A sum of squares for the transverse-field Ising model on an infinite chain with third-neighbour bonds

Each site has a spin ½ with Pauli matrices X, Y, Z, and a string is a product of these. H is the sum of h over all shifts of the site numbers. Enclose the ground-state energy per site, e₀, for
  (a) h = −Z₁Z₂ + 2Z₁Z₄ − 5X₁
  (b) h = 2Z₁Z₂ − Z₁Z₄ − 4X₁

Bounds are rounded outwards (lower ones down, upper ones up). Unless stated otherwise, percentages come from the rounded numbers as printed.

(a) Giving each term its own lowest eigenvalue, e₀ ≥ −8. The aim is to write the energy as a constant plus squares A†A, whose means cannot be negative. H is unchanged by shifts. Average the ground state over them, and write ≃ between operators that then have equal means. In A†A, two strings with real coefficients leave a cross term only if they commute, and a relative factor i reverses that. Take
  A₁ = 4Z₁ + Z₂ + 10Z₄ − 2Z₃ − 10iY₄
    A₁†A₁ = 221 + 8Z₁Z₂ + 80Z₁Z₄ − 16Z₁Z₃ + 20Z₂Z₄ − 4Z₂Z₃ − 40Z₃Z₄ − 200X₄ ≃ 221 − 36Z₁Z₂ + 80Z₁Z₄ + 4Z₁Z₃ − 200X₁
Let W = A₁†A₁, and compare it with the energy term by term:
operator | coefficient in W | in 40h
Z₁Z₂ | −36 | −40
Z₁Z₄ | 80 | 80
X₁ | −200 | −200
Z₁Z₃ | 4 | 0
1 | 221 | 0
So 40h ≃ W − 221 − 4Z₁Z₂ − 4Z₁Z₃. As ⟨W⟩ ≥ 0 and no string's mean exceeds 1 in size, e₀ ≥ (−221 − 4 − 4)/40 = −5.725.

For an upper bound, start from the state with X₁ = X₂ = 1, repeated every two sites. With c = cos θ and s = sin θ, U = exp(iθG/2) has U†PU = cP + i·sPG if P anticommutes with G. Apply U, with all its repeats, in turn for
  G = Y₁Z₄, c₁ = 40/41, s₁ = −9/41
  G = Y₂Z₅, c₂ = 40/41, s₂ = −9/41
Only products of the fixed strings have nonzero means in the starting state, so ⟨Z₁Z₂⟩ = ⟨Z₂Z₃⟩ = 0, ⟨Z₁Z₄⟩ = s₁c₂ = −360/1681, ⟨X₁⟩ = ⟨X₂⟩ = c₁c₂ = 1600/1681, ⟨Z₂Z₅⟩ = c₁s₂ = −360/1681. The terms of h and of its shift by 1 give e₀ ≤ [2·(−360/1681) − 5·(1600/1681) + 2·(−360/1681) − 5·(1600/1681)]/2 = −8720/1681 ≤ −5.1873.

Hence −5.725 ≤ e₀ ≤ −5.1873, a gap of 10% of the trial energy's depth below the spectrum's mean (at 0). A ring of 12 sites gives −5.273 (uncertified).

(b) Term by term, e₀ ≥ −7. Average as before. Take
  A₁ = Z₁Z₂ + Z₂Z₃ + X₂ − iY₁Z₂ − iZ₂Y₃
    A₁†A₁ = 5 + 2Z₁Z₃ − 2X₁ − 2X₃ − 2Y₁Y₂ − 2Y₂Y₃ + 2Y₁Y₃ ≃ 5 + 2Z₁Z₃ − 4X₁ − 4Y₁Y₂ + 2Y₁Y₃
  A₂ = 13 − 3Z₁Z₄ + 6Z₃Z₄ − 10X₄ − 3iY₃Z₄ + 2iZ₄Y₅ + Z₂Z₄
    A₂†A₂ = 328 − 78Z₁Z₄ + 156Z₃Z₄ − 260X₄ + 26Z₂Z₄ − 36Z₁Z₃ − 6Z₁Z₂ − 36X₃ + 12Z₂Z₃ + 60Y₃Y₄ − 40Y₄Y₅ − 12Y₃Y₅ ≃ 328 − 78Z₁Z₄ + 162Z₁Z₂ − 296X₁ − 10Z₁Z₃ + 20Y₁Y₂ − 12Y₁Y₃
Let W = 5A₁†A₁ + A₂†A₂:
operator | in W | in 80h
Z₁Z₂ | 162 | 160
Z₁Z₄ | −78 | −80
X₁ | 5·(−4) − 296 = −316 | −320
Z₁Z₃ | 5·2 − 10 = 0 | 0
Y₁Y₂ | 5·(−4) + 20 = 0 | 0
Y₁Y₃ | 5·2 − 12 = −2 | 0
1 | 5·5 + 328 = 353 | 0
So 80h ≃ W − 353 − 2Z₁Z₂ − 2Z₁Z₄ − 4X₁ + 2Y₁Y₃. Thus e₀ ≥ (−353 − 2 − 2 − 4 − 2)/80 = −4.5375.

For an upper bound, start from the state with X₁ = X₂ = 1, repeated every two sites. Apply U, with all its repeats, in turn for
  G = Y₂Z₃, c₁ = 24/25, s₁ = −7/25
  G = Z₁Y₂, c₂ = 40/41, s₂ = −9/41
Then ⟨Z₁Z₂⟩ = c₁s₂ = −216/1025, ⟨Z₁Z₄⟩ = ⟨Z₂Z₅⟩ = 0, ⟨X₁⟩ = ⟨X₂⟩ = c₁c₂ = 192/205, ⟨Z₂Z₃⟩ = s₁c₂ = −56/205. The terms of h and of its shift by 1 give e₀ ≤ [2·(−216/1025) − 4·(192/205) + 2·(−56/205) − 4·(192/205)]/2 = −4336/1025 ≤ −4.2302.

Hence −4.5375 ≤ e₀ ≤ −4.2302, a gap of 7.3% of the trial energy's depth below the spectrum's mean (at 0). A ring of 12 sites gives −4.305. Of the unrounded lower bound's slack in that ring, in shares rounded to add up, the squares in turn hold 11%, 54%, and the leftover terms 35%.